The spinless Salpeter equation for a particle of mass 2 in a power-law potential

In the continuum in three dimensions (ħ = c = 1), H = √(p² + 4) + V(r), with V = r^(5/2). Bound the lowest level E for ℓ = 0, 1 and 2. Gaps are relative to the kinetic energy, without the rest mass.

Bounds are rounded outwards (lower ones down, upper ones up). Gaps and other percentages come from the printed numbers.

Two local substitutes for the root give lower bounds. One is Herbst's inequality, which in the sector ℓ is |p| ≥ C/r with C = 2Γ(ℓ/2 + 1)²/Γ(ℓ/2 + ½)². It's applied after √(p² + 4) ≥ s|p| + 2√(1 − s²) for any s in [0, 1]. The other uses that the square root is operator monotone: for any φ(r), 4 + p² ≥ M = 4 + φ′ + (2ℓ + 2)φ/r − φ², so H ≥ V + √M if M ≥ 0. From above, the root lies below each tangent (4 + p² + μ²)/(2μ), which gives a Schrödinger operator, and Ritz's method can take it exactly in momentum space. All bounds are proved in interval arithmetic. Brackets show the gap to the best bound on the other side.

For ℓ = 0, where the kinetic energy is about 0.788 (uncertified):
- With C = 2/π and s = 0.5, V + 0.5C/r ≥ 0.803, with its minimum at r ≈ 0.55, and the mass adds about 1.7321, so E ≥ 2.535 (98%).
- φ = 9.7r/(4 + r²) gives M = 4 + 29.1/(4 + r²) − 113.49r²/(4 + r²)² and E ≥ 3.188 (16%), tightest at r ≈ 0.70.
- φ = 17r/(4 + r²) − 2r/√(1 + r²) gives M = 4 − 6/√(1 + r²) − 4r²/(1 + r²) + 51/(4 + r²) + 2r²/(1 + r²)^(3/2) + 68r²/((4 + r²)√(1 + r²)) − 323r²/(4 + r²)² and E ≥ 3.218 (12%), tightest at r ≈ 0.65.
- The best φ solves a Klein–Gordon problem: a validated node count shows 4 + p² ≥ max(3.283 − V, 0)², so E ≥ 3.283 (3.5%).
- The nonrelativistic tangent μ = 2 adds 2 to the level of p²/4 + V, at most 1.5010, so E ≤ 3.501 (28%).
- The tangent μ = 2.81 adds about 2.1167 to the level of p²/5.62 + V, at most 1.2426, so E ≤ 3.360 (9.8%).
- The radial function e^(−2.3r) has ⟨V⟩ ≈ 0.5767 and ⟨p²⟩ = 5.29, so Jensen's inequality would put its kinetic term below 3.0480. Its momentum density, ∝ p²/(p² + 5.29)⁴, gives about 2.8963, so E ≤ 3.473 (24%).
- Polynomials of 4, 6 and 8 terms times e^(−6r) give E ≤ 3.31371, 3.31042 and 3.31035 (1.4 s).
So 3.283 ≤ E ≤ 3.31035, a gap of 3.5%. The last Ritz step gained 0.26% of that.

For ℓ = 1, where the kinetic energy is about 1.33 (uncertified):
- With C = π/2 and s = 0.71, V + 0.71C/r ≥ 1.966, with its minimum at r ≈ 0.79, and the mass adds about 1.408, so E ≥ 3.37 (60%).
- φ = 11.6r/(4 + r²) gives M = 4 + 58/(4 + r²) − 157.76r²/(4 + r²)² and E ≥ 4.00 (13%), tightest at r ≈ 0.83.
- φ = 19r/(4 + r²) − 1.95r/√(1 + r²) gives M = 4 − 9.75/√(1 + r²) − 3.8025r²/(1 + r²) + 95/(4 + r²) + 1.95r²/(1 + r²)^(3/2) + 74.1r²/((4 + r²)√(1 + r²)) − 399r²/(4 + r²)² and E ≥ 4.04 (9.6%), tightest at r ≈ 0.86.
- The best φ gives E ≥ 4.140 (2.1%).
- The nonrelativistic tangent μ = 2 adds 2 to the level of p²/4 + V, at most 2.6105, so E ≤ 4.611 (35%).
- The tangent μ = 3.4 adds about 2.2882 to the level of p²/6.8 + V, at most 1.9440, so E ≤ 4.233 (7.0%).
- The radial function r e^(−3r) has ⟨V⟩ = 5005√6 √π/24576 ≈ 0.8842 and ⟨p²⟩ = 9, so Jensen's inequality would put its kinetic term below 3.6056. Its momentum density, ∝ p⁴/(p² + 9)⁶, gives about 3.4449, so E ≤ 4.330 (14%).
- Polynomials of 4, 6 and 8 terms times r e^(−5r) give E ≤ 4.17367, 4.16842 and 4.16819 (1.4 s).
So 4.140 ≤ E ≤ 4.16819, a gap of 2.1%. The last Ritz step gained 0.82% of that.

For ℓ = 2, where the kinetic energy is about 1.87 (uncertified):
- With C = 8/π and s = 0.81, V + 0.81C/r ≥ 3.05, with its minimum at r ≈ 0.95, and the mass adds about 1.173, so E ≥ 4.22 (41%).
- φ = 13.5r/(4 + r²) gives M = 4 + 94.5/(4 + r²) − 209.25r²/(4 + r²)² and E ≥ 4.80 (10%), tightest at r ≈ 0.94.
- φ = 17r/(4 + r²) − 1.4r/(2 + r) gives M = 4 − 9.8/(2 + r) + 119/(4 + r²) + 1.4r/(2 + r)² − 1.96r²/(2 + r)² + 47.6r²/((2 + r)(4 + r²)) − 323r²/(4 + r²)² and E ≥ 4.83 (8.7%), tightest at r ≈ 1.0.
- The best φ gives E ≥ 4.966 (1.4%).
- The nonrelativistic tangent μ = 2 adds 2 to the level of p²/4 + V, at most 3.7690, so E ≤ 5.769 (43%).
- The tangent μ = 3.9 adds about 2.4628 to the level of p²/7.8 + V, at most 2.6008, so E ≤ 5.064 (5.2%).
- The radial function r² e^(−3.6r) has ⟨V⟩ ≈ 1.1911 and ⟨p²⟩ = 12.96, so Jensen's inequality would put its kinetic term below 4.1183. Its momentum density, ∝ p⁶/(p² + 12.96)⁸, gives about 3.9561, so E ≤ 5.148 (9.7%).
- Polynomials of 4, 6 and 8 terms times r² e^(−8r) give E ≤ 5.02913, 4.99251 and 4.99221 (1.6 s).
So 4.966 ≤ E ≤ 4.99221, a gap of 1.4%. The last Ritz step gained 1.1% of that.

The step from ℓ = 0 to ℓ = 1 is therefore between 0.829 and 0.886.